A contact force in a quartic potential

(a) A particle on the line has H = −d²/dx² + (1/2)δ(x) + V with V = 2x⁴ + 4x² + 2|x| (ħ²/2m = 1). Enclose its lowest energy E₀.
(b) As in (a), with H = −d²/dx² + δ(x) + V.
(c) As in (a), with H = −d²/dx² + 3δ(x) + V.

Bounds are rounded outwards (lower ones down, upper ones up). Gaps and percentages come from the rounded numbers as printed.

(a) The ground state is even, so work on x > 0. The energy is ∫(ψ′² + Vψ²) + (1/4)ψ(0)². Completing the square with any W gives ∫((ψ′ + Wψ)² + Uψ²), with U = V + W′ − W², plus a boundary term. The boundary term is (W(0) + 1/4)ψ(0)², so W(0) = −1/4 gives E₀ ≥ inf U.

With W = ax − 1/4, inf U is largest near a = 3.09. For W = 61x/20 − 1/4, U = 2x⁴ + 4x² + 2x + 61/20 − (3721x²/400 − 61x/40 + 1/16), and
  U − 239/80 = 2x⁴ − 2121x²/400 + 141x/40 = 2x²(x − 1)² + 4x(x − 11/12)² + 37x²/1200 + 59x/360 ≥ 0
so E₀ ≥ 239/80 > 2.987.

With W = −1/4 + ax + bx², inf U is largest near a = 3.27 and b = −0.606. For W = −1/4 + 13x/4 − x²/2, U = 2x⁴ + 4x² + 2x + 13/4 − x − (x⁴/4 − 13x³/4 + 173x²/16 − 13x/8 + 1/16), and
  U − 51/16 = 7x⁴/4 + 13x³/4 − 109x²/16 + 21x/8 = x(x − 2/3)²(7x/4 + 131/24) + (1/8)x(x − 5/4)² + 13x/3456 ≥ 0
so E₀ ≥ 51/16 > 3.187.

Upper bound. In this form of the energy a trial state needs no condition at 0. Take ψ = (1 + 4x)φ with φ = e^(−3x), so that ψ′/φ = 1 − 12x. Averaging over the normalized φ², ⟨xⁿ⁺¹⟩/⟨xⁿ⟩ = (n + 1)/6, so ⟨x⟩ = 1/6, ⟨x²⟩ = 1/18, ⟨x³⟩ = 1/36, ⟨x⁴⟩ = 1/54, ⟨x⁵⟩ = 5/324 and ⟨x⁶⟩ = 5/324. Then
  norm = ⟨16x² + 8x + 1⟩ = 8/9 + 4/3 + 1 = 29/9
  kinetic = ⟨144x² − 24x + 1⟩ = 8 − 4 + 1 = 5
  potential = ⟨32x⁶ + 16x⁵ + 66x⁴ + 64x³ + 20x² + 2x⟩ = 40/81 + 20/81 + 11/9 + 16/9 + 10/9 + 1/3 = 140/27
Also ψ(0)²/∫φ² = 6, so E₀ ≤ (5 + 140/27 + 3/2)/(29/9) = 631/174 < 3.627.

Take ψ = (1 + 4x + 10x²)φ with φ = e^(−4x), so that ψ′/φ = 4x − 40x². Averaging over the normalized φ², ⟨xⁿ⁺¹⟩/⟨xⁿ⟩ = (n + 1)/8, so ⟨x⟩ = 1/8, ⟨x²⟩ = 1/32, ⟨x³⟩ = 3/256, ⟨x⁴⟩ = 3/512, ⟨x⁵⟩ = 15/4096, ⟨x⁶⟩ = 45/16384, ⟨x⁷⟩ = 315/131072 and ⟨x⁸⟩ = 315/131072. Then
  norm = ⟨100x⁴ + 80x³ + 36x² + 8x + 1⟩ = 75/128 + 15/16 + 9/8 + 1 + 1 = 595/128
  kinetic = ⟨1600x⁴ − 320x³ + 16x²⟩ = 75/8 − 15/4 + 1/2 = 49/8
  potential = ⟨200x⁸ + 160x⁷ + 472x⁶ + 536x⁵ + 306x⁴ + 104x³ + 20x² + 2x⟩ = 7875/16384 + 1575/4096 + 2655/2048 + 1005/512 + 459/256 + 39/32 + 5/8 + 1/4 = 131255/16384
Also ψ(0)²/∫φ² = 8, so E₀ ≤ (49/8 + 131255/16384 + 2)/(595/128) = 52875/15232 < 3.472.

So 3.187 ≤ E₀ ≤ 3.472, a gap of 8.3% of the zero-point energy. Numerically (uncertified) E₀ ≈ 3.4249. On the same scale the lower bounds 2.987 and 3.187 miss it by 13% and 6.9%, and the upper bounds 3.627 and 3.472 by 5.9% and 1.4%.

(b) The energy is ∫(ψ′² + Vψ²) + (1/2)ψ(0)². The boundary term is (W(0) + 1/2)ψ(0)², so W(0) = −1/2 gives E₀ ≥ inf U.

With W = ax − 1/2, inf U is largest near a = 3.36. For W = 10x/3 − 1/2, U = 2x⁴ + 4x² + 2x + 10/3 − (100x²/9 − 10x/3 + 1/4), and
  U − 37/12 = 2x⁴ − 64x²/9 + 16x/3 = 2x²(x − 1)² + 4x(x − 41/36)² + 47x/324 ≥ 0
so E₀ ≥ 37/12 > 3.08.

With W = −1/2 + ax + bx², inf U is largest near a = 3.75 and b = −0.994. For W = −1/2 + 15x/4 − 5x²/4, U = 2x⁴ + 4x² + 2x + 15/4 − 5x/2 − (25x⁴/16 − 75x³/8 + 245x²/16 − 15x/4 + 1/4), and
  U − 103/30 = x(x − 3/5)²(7x/16 + 99/10) + (41/100)(x − 2/5)² + 7x/500 + 2/1875 ≥ 0
so E₀ ≥ 103/30 > 3.43.

Upper bound. Take ψ = (1 + 4x)φ with φ = e^(−3x), so that ψ′/φ = 1 − 12x. Averaging over the normalized φ², ⟨xⁿ⁺¹⟩/⟨xⁿ⟩ = (n + 1)/6, so ⟨x⟩ = 1/6, ⟨x²⟩ = 1/18, ⟨x³⟩ = 1/36, ⟨x⁴⟩ = 1/54, ⟨x⁵⟩ = 5/324 and ⟨x⁶⟩ = 5/324. Then
  norm = ⟨16x² + 8x + 1⟩ = 8/9 + 4/3 + 1 = 29/9
  kinetic = ⟨144x² − 24x + 1⟩ = 8 − 4 + 1 = 5
  potential = ⟨32x⁶ + 16x⁵ + 66x⁴ + 64x³ + 20x² + 2x⟩ = 40/81 + 20/81 + 11/9 + 16/9 + 10/9 + 1/3 = 140/27
Also ψ(0)²/∫φ² = 6, so E₀ ≤ (5 + 140/27 + 3)/(29/9) = 356/87 < 4.10.

Take ψ = (1 + 4x + 12x²)φ with φ = e^(−4x), so that ψ′/φ = 8x − 48x². Averaging over the normalized φ², ⟨xⁿ⁺¹⟩/⟨xⁿ⟩ = (n + 1)/8, so ⟨x⟩ = 1/8, ⟨x²⟩ = 1/32, ⟨x³⟩ = 3/256, ⟨x⁴⟩ = 3/512, ⟨x⁵⟩ = 15/4096, ⟨x⁶⟩ = 45/16384, ⟨x⁷⟩ = 315/131072 and ⟨x⁸⟩ = 315/131072. Then
  norm = ⟨144x⁴ + 96x³ + 40x² + 8x + 1⟩ = 27/32 + 9/8 + 5/4 + 1 + 1 = 167/32
  kinetic = ⟨2304x⁴ − 768x³ + 64x²⟩ = 27/2 − 9 + 2 = 13/2
  potential = ⟨288x⁸ + 192x⁷ + 656x⁶ + 688x⁵ + 354x⁴ + 112x³ + 20x² + 2x⟩ = 2835/4096 + 945/2048 + 1845/1024 + 645/256 + 531/256 + 21/16 + 5/8 + 1/4 = 39881/4096
Also ψ(0)²/∫φ² = 8, so E₀ ≤ (13/2 + 39881/4096 + 4)/(167/32) = 82889/21376 < 3.88.

So 3.43 ≤ E₀ ≤ 3.88, a gap of 12% of the zero-point energy. Numerically (uncertified) E₀ ≈ 3.822. On the same scale the lower bounds 3.08 and 3.43 miss it by 19% and 10%, and the upper bounds 4.10 and 3.88 by 7.3% and 1.5%.

(c) The energy is ∫(ψ′² + Vψ²) + (3/2)ψ(0)². The boundary term is (W(0) + 3/2)ψ(0)², so W(0) = −3/2 gives E₀ ≥ inf U.

With W = ax − 3/2, inf U is largest near a = 4.29. For W = 4x − 3/2, U = 2x⁴ + 4x² + 2x + 4 − (16x² − 12x + 9/4), and
  U − 7/4 = 2x⁴ − 12x² + 14x = x(x − 3/2)²(2x + 6) + 3x²/2 + x/2 ≥ 0
so E₀ ≥ 7/4 = 1.75.

With W = −3/2 + ax + bx², inf U is largest near a = 5.64 and b = −1.41. For W = −3/2 + 11x/2 − 5x²/4, U = 2x⁴ + 4x² + 2x + 11/2 − 5x/2 − (25x⁴/16 − 55x³/4 + 34x² − 33x/2 + 9/4), and
  U − 13/4 = 7x⁴/16 + 55x³/4 − 30x² + 16x = x(x − 1)²(7x/16 + 101/8) + 2x(x − 83/64)² + 23x/2048 ≥ 0
so E₀ ≥ 13/4 = 3.25.

Upper bound. Take ψ = (1 + 6x)φ with φ = e^(−3x), so that ψ′/φ = 3 − 18x. Averaging over the normalized φ², ⟨xⁿ⁺¹⟩/⟨xⁿ⟩ = (n + 1)/6, so ⟨x⟩ = 1/6, ⟨x²⟩ = 1/18, ⟨x³⟩ = 1/36, ⟨x⁴⟩ = 1/54, ⟨x⁵⟩ = 5/324 and ⟨x⁶⟩ = 5/324. Then
  norm = ⟨36x² + 12x + 1⟩ = 2 + 2 + 1 = 5
  kinetic = ⟨324x² − 108x + 9⟩ = 18 − 18 + 9 = 9
  potential = ⟨72x⁶ + 24x⁵ + 146x⁴ + 120x³ + 28x² + 2x⟩ = 10/9 + 10/27 + 73/27 + 10/3 + 14/9 + 1/3 = 254/27
Also ψ(0)²/∫φ² = 6, so E₀ ≤ (9 + 254/27 + 9)/5 = 148/27 < 5.49.

So 3.25 ≤ E₀ ≤ 5.49, a gap of 45% of the zero-point energy. Numerically (uncertified) E₀ ≈ 5.025. On the same scale the lower bounds 1.75 and 3.25 miss it by 65% and 35%, and the upper by 9.3%.